Second-order bounds on the dipole moment μ_z of VC

VC has a bond of 1.58 Å, with z pointing from V to C. Ĥ is the Coulomb Hamiltonian of 9 electrons (20 more are frozen) in 9 orbitals: 7σ² 8σ² 3π⁴ 1δ¹ of Hartree–Fock (ROHF) in def2-TZVP, and the lowest 4 of the 5 virtual combinations closest to the MINAO space. Its rounded integrals define a finite-basis problem, not the continuum one. Energies are in Eh, with totals counted from E(ROHF) = −980.467 Eh. The spin-averaged Fock levels are 7σ −0.634 (70% on C), 8σ −0.306 (67% on V), 3π −0.274 (64% on C), 1δ −0.065/0.248, 9σ 0.042 (83% on V) and 4π 0.295 (64% on V). Percentages are uncertified weights of orbitals on atoms and, below, of vectors in excitations i → a of the ROHF determinant (only the largest are listed).

ψ is the lowest of 2224 ²A₁ states (in C₂v), and A is the dipole moment μ_z, Σqz over all charges q, about the centre of nuclear charge (in D). Operators are projected on these states. Enclose ⟨A⟩ in ψ with a width quadratic in the error of the trial states φ: configuration interaction truncated by excitation rank. A sharp floor under the second level may be used. Bounds are rounded outwards. Widths are taken from the printed bounds; other table entries, intermediate steps and diagnostics use unrounded values.

As exceptions, shares of the width and ratios quoted in the text come from the printed numbers. The bound s on the sine of φ's angle to ψ is rounded up.

The one-electron matrix of A has the rounded eigenvalues −6.62, −5.69 (×2), 0.44, 1.54 (×2), 1.57, 1.58, 2.33, and the frozen electrons add 16.04. Filling the unrounded ones from either end with 5 up spins and 4 down spins gives A₋ = −17.6 ≤ A ≤ A₊ = 31.7. The second ²A₁ level (79% 8σ → 9σ), rounded down, is β = −0.047. A verified Cholesky factorization of Ĥ − β plus a rank-one term proves that only ψ lies below it (this step needs the whole matrix, and is not timed below). Let E and a be the means in φ, r = (Ĥ − E)φ, σ = ‖r‖ and f = (A − a)φ. By Temple and Eckart, the sine of φ's angle to ψ is at most s = σ/√(σ² + (β − E)²).

For x ⊥ φ, subtracting [Ĥ, |x⟩⟨φ| − |φ⟩⟨x|] from A leaves ⟨A⟩ unchanged since ψ is an eigenstate (the hypervirial theorem). In φ, the mean becomes a′ = a − 2⟨r, x⟩ and the spread ρ = ‖f − Kx‖, where K is Ĥ − E projected off φ. Splitting ψ along and across φ then puts ⟨A⟩ between a′ ∓ 2sρ + s²(A∓ − a′ ∓ 2σ‖x‖), and solving Kx ≈ f removes the term linear in s.

CISDTQ5 has E = −0.0972 and σ = 0.005691, so s = 0.005691/√(0.005691² + 0.0502²) ≈ 0.113. It has a = −6.605, ‖f‖ = 5.090 and ⟨r, f⟩ = 7.69×10⁻⁵. On f, K has mean 0.51918 and root mean square 0.52924, so the best multiple is x = (0.51918/0.52924²) f = 1.85 f, with ρ = 5.090×√(1 − (0.51918/0.52924)²) ≈ 0.988. With x minimizing ρ among m vectors f, Kf, …:
m | ms | ρ | ‖x‖ | a′ | 2sρ | lower | upper
0 | – | 5.09 | 0 | −6.605 | 1.15 | −7.9 | −4.9
1 | 13 | 0.988 | 9.44 | −6.605 | 0.222 | −7.0 | −5.8
2 | 23 | 0.697 | 9.78 | −6.604 | 0.157 | −6.91 | −5.95
4 | 37 | 0.518 | 10.1 | −6.604 | 0.117 | −6.87 | −6.00
8 | 56 | 0.325 | 11.1 | −6.603 | 0.0731 | −6.82 | −6.04
16 | 87 | 0.0538 | 14.1 | −6.604 | 0.0121 | −6.76 | −6.10
32 | 140 | 0.00116 | 14.3 | −6.604 | 0.000260 | −6.75 | −6.11

At m = 16 the bounds are −6.604 − 0.0121 − 0.0127×(11.00 + 0.16) and −6.604 + 0.0121 + 0.0127×(38.30 + 0.16). The two terms in ρ are then 3.7% of the width, against 77% at m = 0. The last x is 35% 8σ → 9σ, 32% 3π → 4π and 7.9% 7σ → 9σ, and its largest contributions to a′ − a are 0.0011 (8σ² 3π⁴ → 9σ² 4π⁴), −0.00022 (7σ 8σ 3π⁴ → 9σ² 4π⁴) and −0.00015 (8σ² 3π⁴ → 1δ² 4π⁴).

Diagonalization gives −6.60, from which these errors are counted. Trial states that give no bound, or are all but exact, are left out. Each row uses the first m within 15% of its best width (before clipping to A's range), and the last column divides its width by 1.06, the distance from ROHF's −7.66 to the uncertified true −6.60 (A₋ or A₊ marks a bound no better than that):
φ | dimension | σ | s | error of a | of the last a′ | width at m = 0 | m used | lower | upper | relative width
CISD | 118 | 0.129 | 0.955 | 0.22 | −0.094 | 49 | 2 | A₋ | A₊ | 47
CISDT | 540 | 0.0697 | 0.833 | −0.23 | −0.018 | 47 | 1 | A₋ | 24 | 39
CISDTQ | 1299 | 0.0376 | 0.605 | −0.0094 | −0.0060 | 31 | 2 | −12 | 9 | 20
CISDTQ5 | 1932 | 0.00569 | 0.113 | −0.0011 | −0.00016 | 3.0 | 16 | −6.76 | −6.10 | 0.62
CISDTQ56 | 2180 | 0.00249 | 0.0496 | −8.2×10⁻⁵ | −1.4×10⁻⁵ | 1.2 | 16 | −6.64 | −6.50 | 0.13

From CISDT to CISDTQ56, s falls 17-fold, the plain width 39-fold and the corrected one 300-fold. The ROHF value, −7.659, is first excluded by CISDTQ5, and CISDTQ56 proves that correlation in this space raises ⟨A⟩ by 1.01 to 1.16 D. ⟨A⟩ is negative, as CISDTQ5 is the first to prove, so that the C end is the negative one. Of the uncertified shift, 1.06, changes of occupation (chiefly 8σ −0.042, 3π −0.195, 1δ +0.020, 9σ +0.030 and 4π +0.195) supply 0.70. The other 0.36 is off-diagonal, A_pq times the density matrix, with its largest terms from 3π–4π (4×3.37×0.0209 ≈ 0.28) and 7σ–9σ (2×1.46×0.0291 ≈ 0.085).

Changing V–C from 1.58 Å, with new orbitals, CISDTQ56 gives:
V–C | ROHF | range | s | m | ρ | a′ | lower | upper
1.40 Å | −6.87 | [−17, 29.1] | 0.036 | 16 | 0.010 | −6.144 | −6.159 | −6.098
1.70 Å | −8.03 | [−17.3, 33.5] | 0.11 | 16 | 0.19 | −6.43 | −6.61 | −5.90
1.90 Å | −8.82 | [−16.8, 36.8] | 0.015 | 32 | 0.026 | −2.963 | −2.967 | −2.954